A two-dimensional donor with Rashba coupling, in a Zeeman field

In effective atomic units, H = ½p² + ½(σ_xp_y − σ_yp_x) − 0.1σ_z − 1/r, with Pauli matrices σ. Enclose E, the lowest level with J_z = L_z + σ_z/2 = −3/2, in the 2D continuum.

Bounds, including intermediate ones, are rounded outwards (lower ones down, upper ones up), and each ε up to which W ≥ 0 is proved is rounded down. Gaps and percentages come from the printed numbers.

Without the attraction, H₀ has the lowest band ½p² − √((½p_y)² + (½p_x)² + 0.1²). At its minimum the spin makes an angle with the field whose cosine is 0.4, and the energy is E₀ = −0.5²/2 − 0.1²/0.5 = −0.145.

Absorbing the coupling into a matrix gauge field costs at most (0.25 + 0.25)/2, so the diamagnetic inequality gives E ≥ −2 − 0.25 − 0.1 = −2.35. Giving 0.285p² to the attraction puts its lowest level in this sector, n = 3/2, at −(2/9)/0.57. Then the band of H₀ − 0.285p² starts at −0.5²/0.86 − 0.43·0.1²/0.5 ≥ −0.2993. Together, E ≥ −0.6892. From above, the trial function r e^(−λr) with n, m, spin = 3/2, −1, ↓ has ⟨H⟩ = 0.5λ² − (2/3)λ + 0.1, and λ = 0.67 gives E ≤ −0.1222.

To prove E ≥ ε, show that H − ε has no negative eigenvalue. For a share t of the kinetic energy, write H − ε = [t(p² + λ²)/2 − 1/r] + W. The bracket is diagonal in the Sturmians, which are Coulomb functions with the common exponent λ and ⟨1/r⟩ = 1. Its entries are tλn − 1, with n = radial nodes + |m| + ½, so only the first few are negative. If W ≥ 0, then W ≥ WP(PWP)⁻¹PW for any projector P (Aronszajn), and with P on a few Sturmians that leaves a finite matrix. For one function φ, with w = ⟨s, Wφ⟩ on each Sturmian s, the determinant changes sign, so that one negative eigenvalue is lifted, if ⟨φ, Wφ⟩ + Σw²/(tλn − 1) < 0. Sturmians left out of a table have w = 0.

Take t = 0.512, λ = 1 and ε = −0.526. Then the band of H₀ − 0.256p² starts at −0.5²/0.976 − 0.488·0.1²/0.5 ≥ −0.26591. That is at least ε + tλ²/2 = −0.27, so W ≥ 0. For the single Sturmian φ with n, m, spin = 3/2, −1, ↓,
  Wφ = [0.732/r + 0.026 + ½(σ_xp_y − σ_yp_x) − 0.1σ_z]φ.
The table has each operator's element between s and φ at λ = 1. By scaling, w is their sum with the weights 0.026, 0.5 and −0.1, plus 0.732 for s = φ.
s (n, m, spin) | overlap | σ_xp_y − σ_yp_x | σ_z | w | tλn − 1 | w²/(tλn − 1)
3/2, −1, ↓ | 3/2 | 0 | −3/2 | 0.9210 | −0.232 | −3.656
5/2, −1, ↓ | −√3/2 | 0 | √3/2 | −0.1091 | 0.28 | 0.04251
5/2, −2, ↑ | 0 | −√3 | 0 | −0.8660 | 0.28 | 2.678
The last column and ⟨φ, Wφ⟩ = 0.9210 add up to −0.014 < 0. That lifts the bracket's only negative entry, so E ≥ −0.526.

A mixture φ = Σ c·s does better, at t = 0.53, λ = 0.9 and ε = −0.496. Then the band of H₀ − 0.265p² starts at −0.5²/0.94 − 0.47·0.1²/0.5 ≥ −0.27536. That covers ε + tλ²/2 = −0.28135. With ⟨X⟩ for ⟨s, Xφ⟩ at λ = 0.9,
  w = ⟨s, Wφ⟩ = 0.423·n·c + 0.091⟨1⟩ + 0.5⟨σ_xp_y − σ_yp_x⟩ − 0.1⟨σ_z⟩.
s (n, m, spin) | c | ⟨1⟩ | ⟨σ_xp_y − σ_yp_x⟩ | ⟨σ_z⟩ | w | tλn − 1 | w²/(tλn − 1)
3/2, −1, ↓ | 15 | 23.075 | −19.053 | −23.075 | 4.398 | −0.2845 | −67.99
5/2, −1, ↓ | 2 | −7.307 | −2.236 | 7.307 | −0.3986 | 0.1925 | 0.8254
5/2, −2, ↑ | 11 | 29.31 | −26.69 | 29.31 | −1.976 | 0.1925 | 20.28
7/2, −1, ↓ | −1 | −7.032 | 7.778 | 7.032 | 1.065 | 0.6695 | 1.694
7/2, −2, ↑ | 1 | −9.776 | −4.472 | −9.776 | −0.6675 | 0.6695 | 0.6655
9/2, −1, ↓ | 0 | 2.152 | 1.225 | −2.152 | 1.024 | 1.1465 | 0.9146
9/2, −2, ↑ | 0 | −1.925 | 2.739 | −1.925 | 1.387 | 1.1465 | 1.678
Here Σ cw = 41.70 and the last column sums to −41.93. Their total is negative, so E ≥ −0.496.

Now P takes all Sturmians with n ≤ N. The upper bound is Rayleigh–Ritz's in the same shells, with its own λ, and both are checked in interval arithmetic.
N | functions | λ | t | lower | upper | gap/binding | seconds, given λ
3/2 | 1 | 1 | 0.512 | −0.525 | −0.12 | 1.2 | 0.01
5/2 | 3 | 0.95 | 0.515 | −0.5005 | −0.4839 | 0.048 | 0.01
7/2 | 5 | 1 | 0.483 | −0.49438 | −0.4919 | 0.0071 | 0.01
11/2 | 9 | 1 | 0.483 | −0.4937910 | −0.493758 | 9.5e-5 | 0.01
15/2 | 13 | 1 | 0.48 | −0.49378452 | −0.49378421 | 8.9e-7 | 0.009
The binding energy obeys 0.34878421 ≤ E₀ − E ≤ 0.34878452, and relative gaps use its lower end. The earlier lower bounds fall short of the best upper one by 532% (diamagnetic inequality), 56% (shared kinetic energy), 9.2% (one-function projection) and 0.64% (mixture).

Perturbation theory from −2/9 adds 0.1 at first order, and −0.5 (|m| = 2) at second order. Its total, −0.622, is below the best lower bound by 37% of the binding energy.

At N = 11/2 and λ = 1, a small t leaves more Sturmians with tλn < 1, and a large t makes W ≥ 0 fail sooner:
t | 1/(tλ) | W ≥ 0 is proved up to ε = | lower
0.05 | 20.0 | −0.1756 | none found
0.1 | 10.0 | −0.2069 | none found
0.3 | 3.33 | −0.3426 | −0.493848
0.483 | 2.07 | −0.4937 | −0.4937910
0.74 | 1.35 | −0.8560 | −0.857

The best Ritz function's moments (uncertified), with the first trial's in brackets, are ⟨1/r⟩ ≈ 0.532 (0.447), ⟨r⟩ ≈ 2.42 (2.99), ⟨σ_xp_y − σ_yp_x⟩ ≈ −0.925 (0) and ⟨σ_z⟩ ≈ −0.0362 (−1.00). The weights of abs(m) = 1 and 2 are 0.5181 and 0.4819.

Other levels, bounded the same way:
sector | level | lower | upper | level − E ≥ | ≤
J_z = 1/2 | 1 | −2.32578 | −2.32577 | −1.83200 | −1.83198
J_z = −1/2 | 1 | −2.15604 | −2.15603 | −1.66226 | −1.66224
J_z = 3/2 | 1 | −0.54613 | −0.54611 | −0.05235 | −0.05232

Varying a factor on the coupling:
factor | E₀ | binding at least | at most
0.3 | −0.1 | 0.12984 | 0.12985
0.7 | −0.1021 | 0.26349 | 0.26351
1 | −0.145 | 0.34878 | 0.34879
1.4 | −0.2552 | 0.44210 | 0.44211